A particle in an octomino

· · A · ·
B C D E F
G · · H ·

A to H are unit squares. Bound the lowest eigenvalue λ of the continuum −∇² in the lettered region, with ψ = 0 on its walls. How much does λ rise when one square is removed?

Bounds, including those on each rise, are rounded outwards (lower ones down, upper ones up). Gaps and rises come from the printed bounds.

Enlarging the region lowers λ, so the enclosing 5×3 box gives λ ≥ π²(1/25 + 1/9) ≥ 1.491. Rounding it into a disc of the same area 8 also lowers it (Faber–Krahn), so λ ≥ 2.4048²π/8 ≥ 2.271. Along a wall-to-wall chord of length ℓ, the kinetic energy is at least π²/ℓ² per unit probability. Summed over the axis-parallel chords through a point, 1/ℓ² is 1/25 + 1/4 = 29/100 in B, D and E; 1/25 + 1 = 26/25 in C and F; 1/4 + 1 = 5/4 in A, G and H. So λ ≥ 29π²/100 ≥ 2.862.

The inscribed 5×1 rectangle BCDEF gives λ ≤ 26π²/25 ≤ 10.27. A better trial state mixes the normalized ground states of four rectangles, each extended by zero: u₁ on BCDEF (5×1, level 10.27), u₂ on AD (1×2, level 12.34), u₃ on BG (1×2, level 12.34) and u₄ on EH (1×2, level 12.34). Where they overlap, (∫uᵢuⱼ, ∫∇uᵢ·∇uⱼ) is (0.338, 0.970) for u₁u₂; (0.104, 0.300) for u₁u₃; (0.273, 0.785) for u₁u₄. These are rounded to the safe side, and ψ = 10u₁ + 5u₂ + 2u₃ + 4u₄ has ∫ψ² ≥ 204.8 and ∫|∇ψ|² ≤ 1754.1, so λ ≤ 8.565.

Hersch's method gives each shared edge its own number p, and adds p∫ψ² over that edge to the energy on one side and −p∫ψ² on the other, which changes nothing in total. Each square then separates into intervals with these Robin coefficients at their ends (∞ at walls), and λ is at least the lowest square's level. The table gives each interval's two coefficients and its ground state, with rounded constants and coordinates measured within the square, and adds up the exact levels, each rounded down.

square | x ends: ground state | y ends: ground state | level ≥
A | (∞, ∞): sin(πx) | (−1.9, ∞): sinh(1.80(1−y)) | 9.86 − 3.24 = 6.62
B | (∞, −0.6): sin(1.05x) | (1.9, ∞): sin(2.27(1−y)) | 1.10 + 5.14 = 6.24
C | (0.6, −1.8): cosh(1.85x + 0.34) | (∞, ∞): sin(πy) | −3.41 + 9.86 = 6.45
D | (1.8, 0): cos(1.04(1−x)) | (∞, 1.9): sin(2.27y) | 1.09 + 5.14 = 6.23
E | (0, 1.9): cos(1.06x) | (1.9, ∞): sin(2.27(1−y)) | 1.12 + 5.14 = 6.26
F | (−1.9, ∞): sinh(1.80(1−x)) | (∞, ∞): sin(πy) | −3.24 + 9.86 = 6.62
G | (∞, ∞): sin(πx) | (∞, −1.9): sinh(1.80y) | 9.86 − 3.24 = 6.62
H | (∞, ∞): sin(πx) | (∞, −1.9): sinh(1.80y) | 9.86 − 3.24 = 6.62

Hence λ ≥ 6.23, set by D. Subdividing tightens this. Each row below uses the optimal p on its grid for the lower bound, and Rayleigh–Ritz with piecewise biquadratic functions for the upper one. Graded parts grow as 1:3:5:… from both ends.

parts per side | numbers p | functions | lower | upper | gap/upper | time
1 | 7 | 15 | 6.33 | 7.55 | 16% | 5 ms
2 equal | 46 | 93 | 6.63 | 7.45 | 11% | 9 ms
4 equal | 220 | 441 | 6.97 | 7.37 | 5.4% | 20 ms
8 equal | 952 | 1905 | 7.15 | 7.34 | 2.6% | 60 ms
8 graded | 952 | 1905 | 7.235 | 7.320 | 1.2% | 70 ms
16 graded | 3952 | 7905 | 7.292 | 7.317 | 0.34% | 0.3 s

The certificate's 6.23 closes 76% of the gap between the chords' 2.862 and the upper bound 7.317.

Removing a square can only raise λ. The same method encloses the new level, here for six of the squares, favouring the well-occupied ones, beside the (uncertified) probability that each held before. Rises are measured from [7.292, 7.317].

removed | probability | lower | upper | rise
A | 6.7% | 8.061 | 8.094 | 10% to 11%
D, which cuts off A and BCG | 40% | 9.611 | 9.641 | 31% to 33%
E, which cuts off F and H | 38% | 9.015 | 9.044 | 23% to 25%
F | 3.3% | 7.671 | 7.712 | 4.8% to 5.8%
G | <0.1% | 7.283 | 7.325 | at most 0.46%
H | 6.3% | 7.973 | 8.006 | 8.9% to 9.8%